Electrons at fillings 1/4, 2/5 and 5/7 of the n = 1 Landau level, with Yukawa repulsion

Spin-polarized electrons on the infinite plane are confined to the n = 1 Landau level, with ν particles per flux quantum. Lengths are in magnetic lengths ℓ, and energies in e²/ℓ. The pair potential is v(r) = exp(−0.2r)/r, with transform v̂(k) = 2π/√(k² + 0.04). The level's form factor is F = 1 − (1/2)x, with x = k². We bound ε, the least interaction energy per particle less the uniform mean field, in this projected model.

Bounds are rounded outwards: lower ones and their terms down, and upper ones (the trial states' energies) up. Gaps and percentages come from the printed numbers.

The guiding centres Rⱼ have a structure factor s = ⟨|Σⱼ exp(ik·Rⱼ)|²⟩/N ≥ 0, averaged over angles and without the mean density's peak. Write x = k² and [f] = ∫s f exp(−x/2) dx. A particle has on average aₘ = 2ν − 2(−1)ᵐ + [Lₘ] ≥ 0 partners of relative angular momentum m, with Laguerre's Lₘ(x). The statistics make aₘ = 0 for even m. Pairs of holes can't be negative in number either, so aₘ ≥ 8 − 4/ν for odd m. With U = (1 − (1/2)x)² v̂/(4π), ε = ε₀ + [U]/2, where ε₀ = −½∫U exp(−x/2) dx = −0.38846, rounded down. Since s ≥ 0, any W ≤ U has [W] ≤ [U]. A certificate is a W whose moment the constraints bound from below. Interval arithmetic proves each inequality for all x > 0.

Those are the pair constraints. For three-fermion operators O, ⟨O†O + OO†⟩ ≥ 0 gives matrix conditions on the same unknowns. T2 is for a pair with odd m and a hole with angular momentum j about it, up to some m + j. Its diagonal is aₘ/4 + [ψ] ≥ 1, where ψ = 2(i!/(i + l)!) xˡ Lᵢ⁽ˡ⁾(x)² exp(−x/2), i = min(m, j) and l = |m − j|. T1 is for three particles, up to some total angular momentum, and starts with 3a₁ + a₃ ≥ 16 − 16/(3ν).

ν = 1/4. Use T2 for m = 1 and j = 2, with ψ = x(2 − x)² exp(−x/2).
W = 0.0985L₀ + 0.00895L₁ + 0.0873L₂ + 0.0072L₃ + 0.0294ψ = 0.20195 − 0.20515x + 0.1089x²/2 − 0.0072x³/6 + 0.0294ψ ≤ U

x | 0.5 | 1 | 2 | 4 | 7.1 | 10.9 | 15
U | 0.3827 | 0.1226 | 0 | 0.2488 | 1.217 | 2.994 | 5.447
W | 0.1386 | 0.0679 | −0.0002 | 0.2394 | 1.217 | 2.990 | 5.367

So [W] = 0.3687 − 0.4039ν + 0.0016a₁ + 0.0072a₃ + 0.0294(a₁/4 + [ψ] − 1), and ε ≥ −0.38846 + 0.13386 = −0.25460.

ν = 2/5. Use T2 for m = 1 and j = 2, with ψ = x(2 − x)² exp(−x/2). The optimum with pair constraints alone violates it, with a₁/4 + [ψ] = 0.705.
W = 0.0995L₀ + 0.0111L₁ + 0.0866L₂ + 0.0068L₃ + 0.0324ψ = 0.204 − 0.2047x + 0.107x²/2 − 0.0068x³/6 + 0.0324ψ ≤ U

x | 0.5 | 1 | 1.9 | 4 | 6.5 | 12.4
U | 0.3827 | 0.1226 | 0.0009 | 0.2488 | 0.9898 | 3.833
W | 0.1433 | 0.0713 | 0.0007 | 0.2388 | 0.9879 | 3.819

So [W] ≥ 0.20826 + 0.0058a₃ + 0.0324(a₁/4 + [ψ] − 1) + 0.001(3a₁ + a₃ − 8/3), and ε ≥ −0.38846 + 0.10413 = −0.28433.

ν = 5/7.
W = 0.1386L₀ + 0.0221L₁ + 0.1118L₂ + 0.0211L₃ + 0.0044L₄ + 0.0006L₅ = 0.2986 − 0.3296x + 0.2075x²/2 − 0.0447x³/6 + 0.0074x⁴/24 − 0.0006x⁵/120 ≤ U

x | 0.5 | 1 | 2.2 | 4 | 7.8 | 10 | 15 | 20.1
U | 0.3827 | 0.1226 | 0.0033 | 0.2488 | 1.502 | 2.525 | 5.447 | 9.125
W | 0.1588 | 0.0656 | 0.0033 | 0.2372 | 1.501 | 2.511 | 5.367 | 9.015

So [W] ≥ 0.10054 + 0.0221(a₁ − 12/5) + 0.0211(a₃ − 12/5) + 0.0006(a₅ − 12/5), and ε ≥ −0.38846 + 0.05027 = −0.33819.

Upper bounds come from Hartree–Fock states. Uniform occupation gives νε₀, and each density wave adds its direct energy less its exchange. Laughlin's 1/p state has aₘ = 0 for m < p, so its energy is at most the largest that the constraints then allow. One crystal that converged poorly is left out.

State | ν = 1/4 | ν = 2/5 | ν = 5/7
uniform occupation | −0.0971 | −0.1553 | −0.2774
stripes | −0.2007 (period 5.1) | −0.2463 (period 5) | −0.3182 (period 5.1)
triangular Wigner crystal | −0.2235 | −0.2472 | −0.3251 (of holes)
triangular crystal of 2-particle bubbles | −0.1950 | −0.2531 | −0.3187 (of holes)
triangular crystal of 3-particle bubbles | −0.1435 | −0.2360 | –
Laughlin fluid | 0.1110 (1/3 with quasiholes) | – | –
domains of Laughlin's 1/3 and 2/3 | – | −0.0347 | –

Optimized lower bounds follow, first from the pair constraints up to a given m, and last with one group of them left out.

Constraints | ν = 1/4 | ν = 2/5 | ν = 5/7 | Time
s ≥ 0 alone | −0.3885 | −0.3885 | −0.3885 | –
m ≤ 1 | −0.3885 | −0.3885 | −0.3885 | 0.03 s
m ≤ 3 | −0.2563 | −0.2887 | −0.3391 | 0.03 s
m ≤ 5 | −0.2506 | −0.2885 | −0.3382 | 0.06 s
m ≤ 7 | −0.2506 | −0.2883 | −0.3378 | 0.05 s
m ≤ 11 | −0.2501 | −0.2879 | −0.3377 | 0.07 s
m ≤ 15 | −0.2496 | −0.2879 | −0.3375 | 0.1 s
m ≤ 19 | −0.2496 | −0.2878 | −0.3375 | 0.1 s
pairs and T1 to 15 | −0.2496 | −0.2849 | −0.3375 | 0.2 s
pairs and T2 to 4 | −0.2496 | −0.2837 | −0.3375 | 0.1 s
pairs and T2 to 10 | −0.2478 | −0.2771 | −0.3351 | 0.6 s
pairs and T1 to 15 and T2 to 16 | −0.2438 | −0.2743 | −0.3337 | 1.6 s
m ≤ 19 without the statistics' zeros | −0.2501 | −0.2882 | −0.3379 | –
m ≤ 19 without aₘ ≥ 0 | −0.2693 | −0.2931 | −0.3375 | –
m ≤ 19 without hole pairs | – | – | −0.3431 | –

With gaps relative to the best trial state's gain over uniform occupation:
At ν = 1/4, −0.2438 ≤ ε ≤ −0.2235 (16%); T1 and T2 close 22% of the gap that pairs leave.
At ν = 2/5, −0.2743 ≤ ε ≤ −0.2531 (22%); T1 and T2 close 39% of the gap that pairs leave.
At ν = 5/7, −0.3337 ≤ ε ≤ −0.3251 (18%); T1 and T2 close 31% of the gap that pairs leave.

The first amplitudes at the relaxations' optima are uncertified, and 0 means under 0.0005.

m | 1 | 3 | 5 | 7
pseudopotential Vₘ | 0.265 | 0.177 | 0.104 | 0.0730
ν = 1/4: aₘ with pair constraints | 0 | 0 | 0.60 | 5.27
with T1 and T2 | 0 | 0 | 2.31 | 1.05
in the best trial state | 0.06 | 0.54 | 1.42 | 1.78
ν = 2/5: aₘ with pair constraints | 0.64 | 0 | 5.15 | 1.72
with T1 and T2 | 1.02 | 0.25 | 2.98 | 1.78
in the best trial state | 1.14 | 0.86 | 1.68 | 2.07
ν = 5/7: aₘ with pair constraints | 2.40 | 2.40 | 3.49 | 3.83
with T1 and T2 | 2.50 | 2.40 | 3.47 | 2.90
in the best trial state | 2.45 | 2.76 | 3.12 | 3.10